Moments of a positive wave function for a sextic potential in three dimensions

(a) A particle in three dimensions has H = −∇² + V with V = r⁶ + 4r⁴ − 10r² (ħ²/2m = 1). E₀ is its lowest energy with angular momentum ℓ = 1. Enclose E₀ by the method of Handy and Bessis, with no trial state.
(b) As in (a), with ℓ = 3.

Bounds are rounded outwards (lower ones down, upper ones up). Gaps and percentages come from the rounded numbers as printed.

(a) Writing ψ = rYf(r), with Y a spherical harmonic, makes f a radial function in 5 dimensions, with ∇²f = f″ + 4f′/r and weight r⁴.

The lowest eigenfunction f is positive, so μₙ = (r²ⁿ e^(−r⁴/4 − r²), f) are moments of a positive measure; set μ₀ = 1. Moving H onto the test function gives Eμₙ = (H(r²ⁿ e^(−r⁴/4 − r²)), f), which fixes each next moment.

Eμ₀ = 10μ₀ − 7μ₁ gives μ₁ = (10 − E)/7. Now μ₁ ≥ 0, that is E ≤ 10.

Eμ₁ = −10μ₀ + 18μ₁ − 3μ₂ gives μ₂ = (E² − 28E + 110)/21. By Cauchy–Schwarz, μ₀μ₂ − μ₁² ≥ 0, that is 2E² − 68E + 235 ≥ 0. Its real zeros are near 3.9042 and 30.1. It is negative on [3.91, 10], so E₀ < 3.91.

Eμ₂ = −28μ₁ + 26μ₂ + μ₃ gives μ₃ = (E³ − 54E² + 754E − 2020)/21. By Cauchy–Schwarz, μ₁μ₃ − μ₂² ≥ 0, that is −2E⁴ + 124E³ − 2443E² + 17420E − 36350 ≥ 0. Its real zeros are near 3.56526, 8.92, 18.3 and 31.2. It is negative for E ≤ 3.565, so E₀ > 3.565.

Eμ₃ = −54μ₂ + 34μ₃ + 5μ₄ gives μ₄ = (E⁴ − 88E³ + 2644E² − 29168E + 74620)/105. By Cauchy–Schwarz, μ₂μ₄ − μ₃² ≥ 0, that is −2E⁶ + 212E⁵ − 8451E⁴ + 157240E³ − 1375608E² + 4966480E − 6096900 ≥ 0. Its real zeros are near 2.83, 3.578405, 15.2, 18.1, 31.0 and 35.2. It is negative on [3.5785, 3.91], so E₀ < 3.5785.

Eμ₄ = −88μ₃ + 42μ₄ + 9μ₅ gives μ₅ = (E⁵ − 130E⁴ + 6780E³ − 163976E² + 1631436E − 4022840)/945. It must be positive. Its real zeros are near 3.570749, 18.0 and 33.6. It is negative on [3.565, 3.5707], so E₀ > 3.5707.

So 3.5707 ≤ E₀ ≤ 3.5785, a gap of 0.091% of the height above the bottom of the well (8.61). Numerically (uncertified) E₀ ≈ 3.57671. On the same scale the lower bounds 3.5650 and 3.5707 miss it by 0.14% and 0.070%, and the upper bounds 10.0000, 3.9100 and 3.5785 by 75%, 3.9% and 0.021%.

(b) Writing ψ = r³Yf(r), with Y a spherical harmonic, makes f a radial function in 9 dimensions, with ∇²f = f″ + 8f′/r and weight r⁸.

Eμ₀ = 18μ₀ − 3μ₁ gives μ₁ = (18 − E)/3. Now μ₁ ≥ 0, that is E ≤ 18.

Eμ₁ = −18μ₀ + 26μ₁ + μ₂ gives μ₂ = (−E² + 44E − 414)/3. By Cauchy–Schwarz, μ₀μ₂ − μ₁² ≥ 0, that is −2E² + 84E − 783 ≥ 0. Its real zeros are near 13.96438 and 28.0. It is negative for E ≤ 13.964, so E₀ > 13.964.

Eμ₂ = −44μ₁ + 34μ₂ + 5μ₃ gives μ₃ = (−E³ + 78E² − 1954E + 14868)/15. By Cauchy–Schwarz, μ₁μ₃ − μ₂² ≥ 0, that is −2E⁴ + 172E³ − 5231E² + 66060E − 294678 ≥ 0. Its real zeros are near 11.6, 14.017880, 27.8 and 32.5. It is negative on [14.0179, 18], so E₀ < 14.0179.

So 13.9640 ≤ E₀ ≤ 14.0179, a gap of 0.28% of the height above the bottom of the well (19.0). Numerically (uncertified) E₀ ≈ 14.00841. On the same scale the lower bound misses it by 0.23%, and the upper bounds 18.0000 and 14.0179 by 21% and 0.050%.